Free energy of the Ising antiferromagnet in a field on the dual bow-tie lattice

The infinite dual bow-tie lattice has sites A, B and C in each cell (x,y). The bonds are A–B, A–B(1,0), A–C(0,−1), B–C, B–C(−1,0) and their translates, where a bare letter means cell 0. Each site has a spin + or −, and δᵢⱼ is 1 for equal spins and 0 otherwise, while uᵢ is 1 for + and 0 for −. The Boltzmann weight has a factor (1/3)^δᵢⱼ for each bond and 3^uᵢ for each site. Up to a shift of the energy's zero, that is H = −ΣJσᵢσⱼ − hΣσᵢ with βJ = −0.549 and βh = 0.549. Z sums these weights on a box of N sites with free boundaries. Bound p = lim (ln Z)/N, which is −βf per site.

Bounds are rounded outwards (lower ones down, upper ones up). Gaps and percentages come from the printed numbers.

Label sublattices by y mod 2, and give the states +, − independent probabilities (1/9, 8/9) on A₀ and C₀; (43/44, 1/44) on A₁ and C₁; (71/72, 1/72) on B₀; (1/21, 20/21) on B₁. By Gibbs–Bogoliubov, p is at least any state's entropy plus its mean log weight, here 0.1965 + 0.1697 ln(1/3) + 0.5351 ln 3, so p ≥ 0.5979.

Order the sites by y, then x, then letter, and write the weight as a product of one factor W per site, which depends on that site and on a few earlier ones, its shield. Summing over the last site turns its W into a number R(shield), and so on backwards, so each site multiplies Z by between min R and max R. Moving a positive factor from some sites in one W to their translates in another leaves p unchanged, and can make R more even. Each site is numbered 0, and its shield 1, 2, … is the first k of its list, but always includes those before the semicolon, with which it interacts.
A: C(0,−1); C(−1,0), A(−1,0), C(1,−1), C(2,−1), C(3,−1), C(−2,0), C(4,−1), C(−3,0), C(5,−1)
B: A, C(−1,0), A(−1,0); C(1,−1), C(2,−1), C(−2,0), C(3,−1), C(−3,0), C(4,−1), C(−4,0)
C: B; A, C(1,−1), C(−1,0), C(2,−1), C(−2,0), C(3,−1), C(−3,0), C(4,−1), C(−4,0)

With nothing moved, only the sites that interact with site 0 matter.
A: W = (1/3)^(−u₀ + δ₀₁), so R(+) = 2, R(−) = 3 + 1/3 = 10/3.
B: W = (1/3)^(−u₀ + δ₀₁ + δ₀₂ + δ₀₃), so R(++−) = R(+−+) = R(−++) = 2×1/3 = 2/3, R(−−−) = 3 + 1/27 = 82/27, and otherwise R = 10/9.
C: W = (1/3)^(−u₀ + δ₀₁), so R(+) = 2, R(−) = 3 + 1/3 = 10/3.
Hence 2 × 2/3 × 2 ≤ e^(3p) ≤ 10/3 × 82/27 × 10/3, and 0.326 ≤ p ≤ 1.173.

At k = 1, move factors from 1 of A to 0 of C; 1 of B to 0 of A; 3 of B to 0 of A; 2 of B to 0 of C and 1 of C to 0 of B.
A: W = (1/3)^(−u₀ + δ₀₁) · (4/3)^u₁ · (7/9)^(2u₀), so R(+) = 196/243 + 4/3 = 520/243, R(−) = 49/27 + 1/3 = 58/27.
B: W = (1/3)^(−u₀ + δ₀₁ + δ₀₂ + δ₀₃) · (9/7)^(u₁ + u₂ + u₃) · (3/4)^u₀, so R(+++) = 0.177 + 2.125 = 2.302, R(++−) = R(+−+) = R(−++) = 0.4133 + 0.5510 = 0.9643, R(+−−) = R(−+−) = R(−−+) = 0.964 + 0.143 = 1.107, R(−−−) = 2.250 + 0.037 = 2.287.
C: W = (1/3)^(−u₀ + δ₀₁) · (3/4)^(u₀ − u₁) · (7/9)^u₀, so R(+) = 7/9 + 4/3 = 19/9, R(−) = 7/4 + 1/3 = 25/12.
Hence, rounding outwards, 520/243 × 0.9642 × 25/12 ≤ e^(3p) ≤ 58/27 × 2.303 × 19/9, and 0.486 ≤ p ≤ 0.783.

Next, arbitrary moved factors are optimized for each side separately, the lower one by a local search. The upper bound is then the Markov entropy decomposition, which replaces the entropy per site by that of a site given its shield. Gaps are relative to Δ = p − 0.3269, the gain over uniformly random states, which is 0.304 at the midpoint of the best bounds.
k | shield states | p ≥ | p ≤ | gap/Δ | time
1 | 12 | 0.512 | 0.777 | 87% | 0.1 s
2 | 16 | 0.546 | 0.706 | 53% | 0.1 s
3 | 24 | 0.578 | 0.664 | 28% | 0.1 s
4 | 48 | 0.606 | 0.648 | 14% | 0.1 s
6 | 192 | 0.620 | 0.639 | 6.3% | 0.3 s
8 | 768 | 0.6252 | 0.6350 | 3.2% | 2 s
10 | 3,072 | 0.6277 | 0.6333 | 1.8% | 34 s

The table's lower bounds first beat the product state's at k = 4. The Bethe approximation, 0.6181, lies 3.2% of Δ below the best lower bound. At k = 6, the upper bound is 1.173 with nothing moved, 0.777 with one-site factors, 0.653 with pairs, 0.640 with triples and 0.639 with four-site factors, as with all factors.

The local distribution that attains the k = 10 upper bound has, uncertified, ⟨δᵢⱼ⟩ = 0.195 and ⟨uᵢ⟩ = 0.555, against 0.102 and 0.535 in the product state. With the weight 3^(uᵢ) changed to w^(uᵢ), w = 5/2 gives p ≤ 0.5332 and w = 18/5 gives p ≤ 0.7355. As p is convex in ln w, with slope ⟨uᵢ⟩, chords to p ≥ 0.6277 prove 0.518 ≤ ⟨uᵢ⟩ ≤ 0.592, averaged over sites.